Ising model on the hyperkagome lattice, with J₁, J₂, J₂″, J₂‴ and J₃

The infinite hyperkagome lattice has sites (1,−1,−1), (2,0,−1), (−1,1,−1), (1,0,0), (0,1,0), (−1,2,0), (−1,−1,1), (0,0,1), (2,2,1), (0,−1,2), (2,1,2), (1,2,2), repeated with periods (4,0,0), (0,4,0) and (0,0,4), with metric R² = x² + y² + z². Each site has a spin σ = ±1, and H = Σ J σᵢσⱼ, counting each pair once, with couplings labelled by symmetry class.

class | R² | example | pairs per site
1 | 2 | (1,0,0) to (0,1,0) | 2
2 | 6 | (2,0,−1) to (0,1,0) | 2
2″ | 6 | (0,1,0) to (2,2,1) | 1
2‴ | 6 | (1,0,0) to (2,2,1) | 1
3 | 8 | (1,0,0) to (3,2,0) | 2

Bound the ground-state energy per site, E₀, for (J₁, J₂, J₂″, J₂‴, J₃) = (4, 1, −2, 2, −1), (8, 5, 1, −3, −2), (−3, 1, −1, −1, 1), (5, −1, −1, 1, 1) and (−3, −2, 2, 1, 1).

With spatial averages C = ⟨σᵢσⱼ⟩, the energy per site is E = 2J₁C₁ + 2J₂C₂ + J₂″C₂″ + J₂‴C₂‴ + 2J₃C₃. An inequality that holds in every state of a small cluster can be averaged over all the cluster's symmetry images. That makes it a linear constraint on these moments in any configuration, periodic or not. Below, a, b, c, … are the values on a cluster's sites, in order, and brackets give the classes of their pairs. Each step adds a constraint that the last optimum violates, and minimizes E again. The steps were picked from a wider search, with the final certificate known.

For (4, 1, −2, 2, −1), E = 8C₁ + 2C₂ − 2C₂″ + 2C₂‴ − 2C₃. Term by term, E ≥ −16 at the moments (C₁, C₂, C₂″, C₂‴, C₃) = (−1, −1, 1, −1, 1).
On the equilateral triangle a (1,0,0), b (0,1,0), c (0,0,1) [all pairs in class 1], ⟨(a+b+c)²⟩ = 3 + 6C₁ ≥ 1, as the sum is odd, so L₁ = 1 + 3C₁ ≥ 0. It was −2 at the last optimum; now linear programming gives E ≥ −32/3 at (−1/3, −1, 1, −1, 1).
On the triangle a (2,0,−1), b (0,1,0), c (2,2,1) [ab in class 2; bc in 2″; ac in 3], (a+b−c)² ≥ 1 gives L₂ = 1 + C₂ − C₂″ − C₃ ≥ 0. It was −2; now E ≥ −20/3 at (−1/3, −1, 1, −1, −1).
On (1,0,0), (0,1,0), (2,2,1) [ab in 1; bc in 2″; ac in 2‴], (a−b+c)² ≥ 1 gives L₃ = 1 − C₁ − C₂″ + C₂‴ ≥ 0. It was −2/3, but (−1/3, −1, 1/3, −1, −1/3) still reaches −20/3.
On (−1,2,0), (0,0,1), (−2,1,2) [ab, ac in 2; bc in 2‴], (a+b+c)² ≥ 1 gives L₄ = 1 + 2C₂ + C₂‴ ≥ 0. It was −2, but (−1/3, 0, 1/3, −1, 2/3) still reaches −20/3.
On (1,0,0), (2,−2,1), (0,0,1) [ac in 1; ab in 2‴; bc in 3], (a+b−c)² ≥ 1 gives L₅ = 1 − C₁ + C₂‴ − C₃ ≥ 0. It was −1/3; now E ≥ −32/5 at (−1/3, −1/15, 7/15, −13/15, 7/15).
The certificate is E + 32/5 = (16/5)L₁ + (6/5)L₂ + (4/5)L₃ + (2/5)L₄ + (4/5)L₅, in which no term is negative. From above, a search of periodic cells suggests σ = −1 only at (1,0,−8), (3,3,−7), (2,1,−6), (3,1,−5), (1,3,−5), (0,1,−4), (2,2,−3), (3,3,−3), (2,1,−2), (0,3,−2), (2,0,−1), (1,3,−1), (0,1,0), (0,0,1), (2,2,1), (0,3,2), (2,0,3), (3,2,4), (0,0,5), (2,2,5), (1,2,6), (2,0,7), (3,1,7), (1,0,8), (3,2,8), (0,0,9), (3,3,9), (1,2,10), (3,1,11), (1,3,11), with periods (4,0,0), (0,4,0), (0,0,20) (60-site cell). Per cell 80 of 120, 64 of 120, 16 of 60, 56 of 60 and 32 of 120 pairs are antiparallel, which matches the optimum, so E₀ = −32/5.
Relative to the ordering energy (a uniformly random configuration’s energy minus this one’s), 32/5, the gap went 150%, 67%, 4.2%, 4.2%, 4.2%, 0, and dropping one constraint reopens it to 88% (L₁), 25% (L₂), 4.2% (L₃), 4.2% (L₄) or 4.2% (L₅). The simpler choice of σ = −1 only at (2,1,−6), (0,3,−6), (1,3,−5), (0,1,−4), (2,2,−3), (2,1,−2), (0,3,−2), (2,0,−1), (0,1,0), (3,2,0), (0,0,1), (2,2,1), (1,2,2), (0,3,2), (2,0,3), (1,0,4), (3,2,4), (0,0,5), (3,3,5), (1,2,6), (3,1,7), (1,3,7), (1,0,8), (3,3,9), with periods (4,0,0), (0,4,0), (0,0,16) (48-site cell) has moments (−1/3, −1/12, 1/2, −5/6, 5/12), so the certificate's nonzero term is L₅ = 1/12, and it lies (4/5)·(1/12) = 1/15 above the lower bound.

For (8, 5, 1, −3, −2), E = 16C₁ + 10C₂ + C₂″ − 3C₂‴ − 4C₃. With L₁ to L₅, E ≥ −70/3 at (−1/3, −1, −1, 1, 1).
On (2,0,−1), (1,0,0), (0,1,0) [ab, bc in 1; ac in 2], (a+b+c)² ≥ 1 gives L₆ = 1 + 2C₁ + C₂ ≥ 0. It was −2/3; now E ≥ −18 at (0, −1, −1, 1, 1).
On the sites of L₅, (a−b+c)² ≥ 1 gives L₇ = 1 + C₁ − C₂‴ − C₃ ≥ 0. It was −1; now E ≥ −14 at (0, −1, −1, 1, 0).
On the sites of L₃, (b+c−a)² ≥ 1 gives L₈ = 1 − C₁ + C₂″ − C₂‴ ≥ 0. It was −1; now E ≥ −66/5 at (−1/5, −3/5, −1, 1/5, 3/5).
On (1,0,0), (3,−1,1), (2,1,2) [all pairs in class 2″], (a+b+c)² ≥ 1 gives L₉ = 1 + 3C₂″ ≥ 0. It was −2; now E ≥ −196/15 at (−1/15, −13/15, −1/3, 11/15, 1/5).
The certificate is E + 196/15 = (9/5)L₄ + (32/5)L₆ + 4L₇ + (4/5)L₈ + (1/15)L₉. Take σ = −1 only at (0,0,−7), (3,3,−7), (2,1,−6), (0,3,−6), (2,0,−5), (3,1,−5), (0,0,−3), (2,2,−3), (3,3,−3), (2,1,−2), (2,0,−1), (1,0,0), (0,0,1), (2,2,1), (3,3,1), (2,0,3), (1,3,3), (1,0,4), (3,2,4), (2,2,5), (3,3,5), (2,0,7), (3,1,7), (1,3,7), (3,2,8), (3,3,9), (0,3,10), (2,0,11), (3,1,11), (1,3,11), with periods (4,0,0), (0,4,0), (0,0,20) (60-site cell). Per cell 64 of 120, 112 of 120, 40 of 60, 8 of 60 and 48 of 120 pairs are antiparallel, which matches the optimum, so E₀ = −196/15.
Relative to the ordering energy, 196/15, the gap went 79%, 38%, 7.1%, 1.0%, 0, and dropping one constraint reopens it to 4.6% (L₄), 33% (L₆), 22% (L₇), 2.0% (L₈) or 1.0% (L₉). For general couplings the multipliers are (4J₂ + J₂‴ − 2J₁ − 4J₃)/5 on L₄, (4J₁ + 2J₂ − 2J₂‴ + 8J₃)/5 on L₆, −2J₃ on L₇, (4J₂ + 6J₃ − 2J₁ − 4J₂‴)/5 on L₈ and (2J₁ − 4J₂ + 5J₂″ + 4J₂‴ − 6J₃)/15 on L₉. Varying J₂ alone, the proof holds for 4 ≤ J₂ ≤ 21/4. Below 4 the structure is beaten by σ = −1 only where z ≡ 0 mod 2 (12-site cell), with moments (−1/3, −1/3, −1/3, −1/3, 1). Above 21/4 it is beaten by σ = −1 only at (3,2,0), (3,3,1), (0,3,2), (2,0,3), (3,1,3), (1,3,3), with periods (4,0,0), (0,4,0), (0,0,4) (12-site cell), with moments (0, −1, 0, 1, 0).

For (−3, 1, −1, −1, 1), E = −6C₁ + 2C₂ − C₂″ − C₂‴ + 2C₃. With L₁ to L₉, E ≥ −12 at (1, −1, 1, 1, −1).
On the sites of L₆, (a−b+c)² ≥ 1 gives L₁₀ = 1 − 2C₁ + C₂ ≥ 0. It was −2; now E ≥ −8 at (1, 1, 1, 1, −1).
On the sites of L₅, (b+c−a)² ≥ 1 gives L₁₁ = 1 − C₁ − C₂‴ + C₃ ≥ 0. It was −2; now E ≥ −24/5 at (1/5, −3/5, 1, 1/5, −3/5).
On (1,2,−2), (1,0,0), (3,2,0) [all pairs in class 3], (a+b+c)² ≥ 1 gives L₁₂ = 1 + 3C₃ ≥ 0. It was −4/5; now E ≥ −14/3 at (1/3, −1/3, 1, 1/3, −1/3).
The certificate is E + 14/3 = (1/2)L₃ + 2L₁₀ + (3/2)L₁₁ + (1/6)L₁₂ + (1/2)(1 − C₂″). Take σ = −1 only at (1,0,0), (0,1,0), (3,2,0), (3,−1,1), (0,0,1), (2,2,1), (0,−1,2), (2,1,2), (1,2,2), (1,−1,3), (2,0,3), (3,1,3), with periods (4,0,0), (0,4,4), (0,4,−4) (24-site cell). Per cell 16 of 48, 32 of 48, 0 of 24, 8 of 24 and 32 of 48 pairs are antiparallel, which matches the optimum, so E₀ = −14/3.
Relative to the ordering energy, 14/3, the gap went 157%, 71%, 2.9%, 0, and dropping one constraint reopens it to 14% (L₃), 54% (L₁₀), 43% (L₁₁) or 2.9% (L₁₂). As C₂‴ = 1/3 + (1/2)L₃ − (1/2)L₁₁ + (1/6)L₁₂ − (1/2)(1 − C₂″), any configuration within ε of E₀ has 1/3 − ε ≤ C₂‴ ≤ 1/3 + ε.

For (5, −1, −1, 1, 1), E = 10C₁ − 2C₂ − C₂″ + C₂‴ + 2C₃. With L₁ to L₁₂, E ≥ −22/3 at (−1/3, 1, 1, −1/3, −1/3).
On the sites of L₄, (b+c−a)² ≥ 1 gives L₁₃ = 1 − 2C₂ + C₂‴ ≥ 0. It was −4/3; now E ≥ −6 at (−1/3, 1, 1, 1, −1/3).
On the sites of L₂, (a−b+c)² ≥ 1 gives L₁₄ = 1 − C₂ − C₂″ + C₃ ≥ 0. It was −4/3; now E ≥ −50/9 at (−1/3, 1/9, 5/9, −7/9, −1/3).
On the sites of L₅, (a+b+c)² ≥ 1 gives L₁₅ = 1 + C₁ + C₂‴ + C₃ ≥ 0. It was −4/9; now E ≥ −16/3 at (−1/3, 1/3, 1/3, −1/3, −1/3).
The certificate is E + 16/3 = (19/6)L₁ + (1/6)L₁₂ + (1/2)L₁₃ + L₁₄ + (1/2)L₁₅. Take σ = −1 only at (2,1,−6), (3,1,−5), (1,2,−2), (2,0,−1), (3,1,−1), (3,−6,0), (3,−2,0), (1,0,0), (1,4,0), (0,5,0), (2,−6,1), (0,0,1), (3,3,1), (2,6,1), (3,7,1), (0,−1,2), (1,2,2), (0,3,2), (1,−5,3), (1,−1,3), (2,0,3), (0,0,5), (2,1,6), (0,1,8), with periods (4,0,0), (0,4,4), (0,8,−8) (48-site cell). Per cell 64 of 96, 32 of 96, 16 of 48, 32 of 48 and 64 of 96 pairs are antiparallel, which matches the optimum, so E₀ = −16/3.
Relative to the ordering energy, 16/3, the gap went 38%, 13%, 4.2%, 0, and dropping one constraint reopens it to 93% (L₁), 4.2% (L₁₂), 13% (L₁₃), 13% (L₁₄) or 4.2% (L₁₅). For general couplings the multipliers are (4J₁ − 2J₂ + J₂″ − 2J₂‴)/6 on L₁, (3J₂″ + 4J₃ − 2J₂ − 2J₂‴)/6 on L₁₂, (J₂″ − 2J₂)/2 on L₁₃, −J₂″ on L₁₄ and (2J₂ − J₂″ + 2J₂‴)/2 on L₁₅. Varying J₂‴ alone, the proof holds for 1/2 ≤ J₂‴ ≤ 3/2. Below 1/2 the structure is beaten by σ = −1 only where 2x + z ≡ 0, 3 mod 4 (12-site cell), with moments (−1/3, 1, −1/3, 1, −1/3).

For (−3, −2, 2, 1, 1), E = −6C₁ − 4C₂ + 2C₂″ + C₂‴ + 2C₃. With L₁ to L₁₅, E ≥ −23/3 at (11/15, 7/15, −1/3, −1/15, −1/3).
On (−1,−2,0), (1,0,0), (0,0,1) [bc in 1; ac in 2; ab in 3], (a+b−c)² ≥ 1 gives L₁₆ = 1 − C₁ − C₂ + C₃ ≥ 0. It was −8/15; now E ≥ −33/5 at (11/15, 7/15, −1/3, −1/15, 1/5).
On a (2,0,−1), b (1,3,−1), c (1,0,0), d (0,1,0), e (−1,2,0), f (3,2,0), g (3,−1,1), k (0,0,1), l (2,2,1), m (0,−1,2), o (2,1,2), p (1,2,2), r (0,3,2), s (2,0,3), t (−1,1,3), add these lines, whose means follow the arrows:
  −2(cd + ck + dk + lo + lp + op) → −12C₁
  bd + bl + cg + co + dl + go + kp + kt + pt → 9C₂″
  −(cl + dp + ko) → −3C₂‴
  −(al + cf + dr + ep + ks + mo) → −6C₃
  ao + cs + df + el + kr + mp − (bc + bp + dt + gk + gl + ot) → 0, in a further class 4, with R² = 10
Over 2¹⁵ states the least sum is −12, so L₁₇ = 4 − 4C₁ + 3C₂″ − C₂‴ − 2C₃ ≥ 0. It was −4/15; now E ≥ −137/21 at (5/7, 3/7, −1/3, −1/7, 1/7).
The certificate is E + 137/21 = (8/21)L₉ + (8/7)L₁₀ + (9/7)L₁₃ + (18/7)L₁₆ + (2/7)L₁₇. Take σ = −1 only at (2,1,−2), (1,2,−2), (2,0,−1), (3,1,−1), (1,3,−1), (1,0,0), (0,1,0), (3,2,0), (0,0,1), (3,3,1), (0,3,2), (2,2,5), with periods (4,0,0), (0,4,0), (0,0,8) (24-site cell). Per cell 8 of 48, 16 of 48, 16 of 24, 16 of 24 and 24 of 48 pairs are antiparallel, and the moments are (2/3, 1/3, −1/3, −1/3, 0), so −137/21 ≤ E₀ ≤ −19/3. The gap, (2/7)·(2/3) = 4/21, comes from L₁₇ = 2/3. The search did not close it.
Relative to the ordering energy, 19/3, the gap went 21%, 4.2%, 3.0%, and dropping one constraint widens it to 15% (L₉), 5.3% (L₁₃), 21% (L₁₆) or 4.2% (L₁₇). Dropping just L₁₀ costs nothing. The simpler choice of σ = +1 everywhere has moments (1, 1, 1, 1, 1), so the certificate's nonzero term is L₉ = 4, and it lies (8/21)·4 = 32/21 above the lower bound.

The searches whose results were kept took 1 s.